Quantum Max Cut on a graph with 6 vertices and 9 edges, with weights

On 6 qubits, hᵢⱼ = (1 − SWAPᵢⱼ)/2 projects on a singlet. Bound the top eigenvalue λ of Σ w hᵢⱼ over the 9 edges:
w = 3 on 4–6, 5–6
w = 2 on 1–2, 2–3, 3–4, 3–5
w = 1 on 2–4, 2–5, 4–5

Bounds are rounded outwards (lower ones down, upper ones up). Percentages come from the printed bounds, and the share of λ that the matching achieves is rounded down.

Any state's score bounds λ from below. A maximum cut, {1,3,6} | {2,4,5}, misses 2–4, 2–5, 4–5, and scores 14/2 as a product state. Singlets on the matching 1–2, 3–5, 4–6 leave 1/4 on the other edges, and score 7 + 10/4 = 9.5.

From above, a star of d edges has Σh ≤ (d+1)/2, so the positive parts of 2⟨h⟩ − 1 form a fractional matching. Its dual, yᵢ + yⱼ ≥ w with y = 2 on {2,4,5} and 1 on {6} (0 elsewhere), gives λ ≤ (17 + 7)/2 = 12.

Squares of Hermitian operators are nonnegative, and expand by h² = h and {hᵢⱼ, hᵢₖ} = (hᵢⱼ + hᵢₖ − hⱼₖ)/2.
  (5 − 4h₁₂ − (h₂₃ + h₂₄ + h₂₅))² = 25 − 18h₁₂ − 6(h₂₃ + h₂₄ + h₂₅) − 2(h₁₃ + h₁₄ + h₁₅) − 0.5(h₃₄ + h₃₅ + h₄₅), weight 4
  (5 − 2h₂₃ − 3(h₃₄ + h₃₅))² = 25 − 10h₂₃ − 13.5(h₃₄ + h₃₅) − 3(h₂₄ + h₂₅) − 4.5h₄₅, weight 6
  (3 − 2(h₄₅ + h₄₆ + h₅₆))² = 9 − 6(h₄₅ + h₄₆ + h₅₆), weight 21
The weighted sum is ≥ 0, with constant 4×25 + 6×25 + 21×9 = 439. Dropping non-edges, each coefficient of −h should reach 42w:
  1–2: 4×18 = 72, short by 12
  2–3: 4×6 + 6×10 = 84
  2–4, 2–5: 4×6 + 6×3 = 42
  3–4, 3–5: 4×0.5 + 6×13.5 = 83, short by 1 each
  4–5: 4×0.5 + 6×4.5 + 21×6 = 155
  4–6, 5–6: 21×6 = 126
Since h ≤ 1, λ ≤ (439 + 14)/42 < 10.7858.

Diagonalization certifies 10.54560 ≤ λ ≤ 10.54561. Measured from the lower end, the stars are 14% off and these squares 2.3%. At level k of a hierarchy, a semidefinite program finds the best sum of squares of degree-k polynomials in Paulis or swaps:
  Pauli level 1 (11 moments): λ ≤ 12.8751, 22% off
  swap level 1 (38 moments): λ ≤ 10.54561, <0.001% off
  Pauli level 2 (38 moments): λ ≤ 10.54561, <0.001% off
  swap level 2 (47 moments, 0.1 s): λ ≤ 10.54561, <0.001% off

Total spin 3 scores 0. For each lower total spin S, the top eigenvalue, and its bound from swap level 1 with ⟨hS²⟩ = S(S+1)⟨h⟩ imposed:
  S = 2, irrep [5,1], dimension 6 − 1 = 5: x/2 ≈ 5.556, where x⁴ − 26x³ + 228x² − 760x + 720 = 0; bound 5.556
  S = 1, irrep [4,2], dimension 15 − 6 = 9: 8.862; bound 8.929
  S = 0, irrep [3,3], dimension 20 − 15 = 5: x/2 ≈ 10.546, where x³ − 44x² + 600x − 2464 = 0; bound 10.546
Only S = 0 has a bound reaching λ.

By the printed squares alone, the matching achieves 9.5/10.7858 ≥ 88.0% of λ.